The saturation field of the spin-(2, 1) Heisenberg chain with biquadratic exchange

Each cell n ∈ ℤ has spins aₙ and bₙ of lengths 2 and 1 (ħ = 1), and

H = H₀ − h Sᶻ_total, with H₀ = Σₙ [aₙ·bₙ + bₙ·aₙ₊₁ − 0.2 [(aₙ·bₙ)² + (bₙ·aₙ₊₁)²]].

Bracket h_sat, the least h at which the polarized state is a ground state.

Bounds and percentage ranges are rounded outwards (lower ends down, upper ends up). Excesses come from the printed numbers.

The polarized state has ⟨H₀⟩ = 2 × 2 − 2 × 0.2 × 4 = 2.4 per cell. A magnon (one spin lowered by a step) of momentum k costs an eigenvalue of h + T, where the Hermitian matrix T has

T_aa = −1.6, T_bb = −3.2, T_ab = 0.8√2 (1 + e^(−ik)).

With u = cos k, det(h + T) = h² − 4.8h − 2.56u + 2.56. This is h(h − 4.8) at k = 0 and (h − 3.2)(h − 1.6) at k = π. Over all k, the largest root in h occurs at k = 0. Below it a magnon lowers the energy, so h_sat ≥ h₁ = 4.8, where det(h + T) = −2.56(u − 1).

N magnons that change H₀ by E prove h_sat ≥ −E/N. A site named twice is lowered twice. On Bloch sums of the magnon pairs a₁a₁, a₁b₁, b₁b₁ and b₁a₂ with momentum 0, H₀ changes by [[−3.6, √3, −0.4√6, √3], [√3, −4.6, 1.4√2, 0], [−0.4√6, 1.4√2, −8.8, 1.4√2], [√3, 0, 1.4√2, −4.6]], with lowest level at most −10.7743, so h_sat ≥ 5.3871, above h₁. Each row below limits the span from the first magnon to the last, in sites ordered a₁, b₁, a₂, …, which cramps the larger N.

N | greatest span | states | momentum | mean span | h_sat ≥ | above h₁?
2 | 48 | 98 | 0 | 0.4 | 5.5257 | yes
3 | 24 | 649 | 0 | 4.4 | 5.3063 | yes
4 | 12 | 885 | 0 | 6.9 | 5.5028 | yes
5 | 8 | 872 | 0 | 5.8 | 5.3285 | yes
6 | 6 | 662 | 0 | 4.6 | 5.1938 | yes

The two magnons favour b₁b₁ (58%), a₁b₁ (13%) and b₁a₂ (13%), with the rest spread over other configurations.

From above, H is the sum of the translates of

K = a₂·b₂ + b₁·a₂ − (1/5) [(a₂·b₂)² + (b₁·a₂)²] − h[aᶻ₂ + (1/2) (bᶻ₁ + bᶻ₂)],

whose polarized state lies below all its states with 1, 2, 3 and 4 magnons beyond h ≈ 4.800, 5.7262, 5.348 and 5.107 respectively (no larger number needs more than the highest of these), so h_sat ≤ 5.727. Longer runs of sites, and added terms that cancel between translates, give these upper bounds:

best cluster tried of each length | equal shares | best terms added | excess over 5.5257 | time
b₁a₂b₂ | 5.727 | 5.727 | 3.6% | 0.06 s
a₁…b₂ | 8.052 | 5.625 | 1.8% | 0.2 s
b₁…b₃ | 7.523 | 5.567 | 0.75% | 0.7 s

So 5.5257 ≤ h_sat ≤ 5.567, which exceeds h₁ by 15.1 to 16.0%. The lower bound comes from the row with N = 2 and greatest span 48, and the upper from the row b₁…b₃, by separate certificates that are not printed.

With coupling g on (aₙ·bₙ)² + (bₙ·aₙ₊₁)², and 2, 3 and 4 magnons kept within spans of only 32, 16 and 10 sites, which can understate or hide their binding:

g | h₁ | reached at | from 2 to 4 magnons | best upper bound on b₁…b₃
−0.1 | 5.4 | k = 0 | 5.4145 (N = 2) | 5.4488
−0.3 | 4.2 | k = 0 | 5.8385 (N = 2) | 5.8550
−0.4 | 3.6 | k = 0 | 6.1921 (N = 2) | 6.1990
−0.6 | 2.4 | k = 0 | 6.9418 (N = 2) | 6.9430
−0.8 | 1.2 | k = 0 | 7.7154 (N = 2) | 7.7155